Extended Bose–Hubbard model on the triangular lattice at fixed chemical potential: moment bootstrap

Each site of the infinite triangular lattice holds any number of bosons, n = b†b. A site has 6 neighbours.
H = −Σ_⟨ij⟩ (b_i†b_j + h.c.) + (3/2) Σ_⟨ij⟩ n_i n_j + 8 Σ n_i(n_i − 1) − 15 Σ n_i.
Bound e, the lowest energy per site over all particle numbers.

Bounds and proved ranges are rounded outwards (lower ends down, upper ends up). Gaps come from the rounded bounds.

For a first lower bound, dropping (b_i − b_j)†(b_i − b_j) ≥ 0 and n_i n_j ≥ 0 from every bond leaves 8n(n − 1) − 21n on each site. For n = 0, 1, 2, … this convex function starts 0, −21, −26, −15, 12, so e ≥ −26.

Trial states give the upper bounds −12.05 from a mean-field product with ⟨n⟩ = 1.05 and |⟨b⟩| = 0.86; −12.17 from a product of clusters of 4 sites.

The bootstrap works with the moments of a large periodic lattice's ground state, which stays a ground state when averaged over the space group, complex conjugation and the global phase. Let 1 be a neighbour of site 0, and average over the choices. Then
e = −15⟨n⟩ + 8⟨b†²b²⟩ − 6⟨b₀†b₁⟩ + (9/2)⟨n₀n₁⟩.
Minimizing this under constraints that the ground state obeys gives a lower bound. For any operators O, the matrix ⟨O†O′⟩ is positive (positivity), and ⟨[H, O]⟩ = 0 (stationarity). As no O can lower the energy, the matrix G(O, O′) = ½⟨O†[H, O′] + O′†[H, O]⟩ is positive too (stability). For example,
G(b, b) = 15⟨n⟩ − 16⟨b†²b²⟩ + 6⟨b₀†b₁⟩ − 9⟨n₀n₁⟩
G(b†, b†) = −15 + 26⟨n⟩ + 16⟨b†²b²⟩ − 6⟨b₀†b₁⟩ + 9⟨n₀n₁⟩
G(n, n) = 6⟨b₀†b₁⟩
G(b², b²) = 14⟨b†²b²⟩ − 32⟨b†³b³⟩ + 12⟨b₀†²b₀b₁⟩ − 18⟨b₀†²b₁†b₀²b₁⟩
G(b†b², b†b²) = −⟨b†²b²⟩ − 33⟨b†³b³⟩ − 16⟨b†⁴b⁴⟩ + 12⟨b₀†²b₀b₁⟩ − 9⟨b₀†²b₁†b₀²b₁⟩ + 6⟨b₀†³b₀²b₁⟩ − 9⟨b₀†³b₁†b₀³b₁⟩
G(b†², b†²) = −28 + 172⟨n⟩ + 178⟨b†²b²⟩ + 32⟨b†³b³⟩ − 24⟨b₀†b₁⟩ + 72⟨n₀n₁⟩ − 12⟨b₀†²b₀b₁⟩ + 18⟨b₀†²b₁†b₀²b₁⟩
G(b, b†b²) = −⟨b†²b²⟩ − 16⟨b†³b³⟩ + 6⟨b₀†²b₀b₁⟩ − 9⟨b₀†²b₁†b₀²b₁⟩

The first rung is positivity for the operators 1, b₀², b₀³, and b, b† and n on site 0 and its 6 neighbours. Later rungs add stationarity and stability, which grow with the moments in use, and these groups of operators with their adjoints (not counting any that the first rung has):
hops (12 operators): b_i†b_j, n_j on bonds at site 0
far (24 operators): b within two steps
cubics (62 operators): b_i, n_i b_i, n_i b_j, b_i†b_j² on the hops' bonds
pairs (25 operators): b_i², b_i b_j there
quartics (37 operators): b_i†²b_i², b_i†²b_i b_j, n_i n_j there
integers: ⟨O†(n₀ − m)(n₀ − m − 1)O′⟩ is positive, for m = 0…3 and O of degree 2 or less
Each dual certificate is checked in interval arithmetic. Its residual is controlled by a priori bounds ⟨b†ᵏbᵏ⟩ ≤ 2.4, 3.1, 2.9, 1.9, … for k = 1, 2, …, which follow from G(bᵏ, bᵏ) ≥ 0.

Each row keeps the earlier constraints. Where there was a choice, the first column shows the gap that each candidate would leave, and the best was taken. Gaps to −12.17 are relative to the size of the best trial state's hopping energy, which is 4.47.
gap if added | added | moments | largest matrix | e ≥ | gap | seconds (other candidates excluded)
– | first rung | 9 | 8 | −16.83 | 104% | 0.02
– | stationarity and stability | 24 | 8 | −16.83 | 104% | 0.03
hops 26%, far 104%, cubics 32%, pairs 104%, quartics 97%, integers 96% | hops | 82 | 20 | −13.35 | 26% | 0.08
far 26%, cubics 19%, pairs 21%, quartics 16%, integers 26% | quartics | 206 | 57 | −12.90 | 16% | 0.3
far 16%, cubics 15%, pairs 16%, integers 16% | cubics | 591 | 57 | −12.83 | 15% | 2
far 13%, pairs 15%, integers 15% | far | 858 | 57 | −12.73 | 13% | 4
pairs 13%, integers 12% | integers | 858 | 57 | −12.72 | 12% | 5
– | pairs | 859 | 57 | −12.71 | 12% | 5
The last rung has 41 stationarity equations. Its gap is 21% without stability, 17% without hops, 15% without cubics, 15% without far, 14% without quartics, 13% without integers and still 12% without pairs or without stationarity.

Some optimal moments of the first and last rungs follow. They are uncertified, and quantities at an optimum use their unrounded values. Extremizing a moment on the last rung, with the energy held below the best trial state's, proves a range for it. A dash marks a first-rung moment that isn't in e, or a range that wasn't calculated.
moment | first rung | last rung | proved range
⟨n⟩ | 1.16 | 1.06 | 0.94 to 1.17
⟨b†²b²⟩ | 0.19 | 0.40 | 0.17 to 0.58
⟨b₀†b₁⟩ | 1.16 | 0.79 | 0.49 to 0.91
⟨n₀n₁⟩ | 1.346 | 1.075 | –
⟨b†³b³⟩ | – | 0.046 | –
At the last optimum, G(b, b†b²)² ≤ G(b, b) G(b†b², b†b²) reads 0.999² ≤ 4.70 × 1.72. The bounds leave open whether the density is exactly 1. In all, −12.71 ≤ e ≤ −12.17. Fitted to the last rung's moments, the operator A ≈ b₀ + 1.38n₀b₀ − 0.35 Σ_j b_j + 0.06n₀ Σ_j b_j − 0.035 Σ_j n_j b_j has ⟨A†A⟩ = 0.0022 before rounding, against 1.1 for its first term alone, so its square is a nearly tight constraint.

With stationarity, stability, hops, quartics and cubics added, at other chemical potentials:
coefficient of Σ n | e ≥ | trial state's e | ⟨n⟩
−7 | −5.58 | −5.02 | 0.59 to 0.88
−11 | −8.90 | −8.27 | 0.75 to 1.04
−19 | −17.41 | −16.70 | 1.06 to 1.36
−23 | −22.64 | −21.86 | 1.22 to 1.52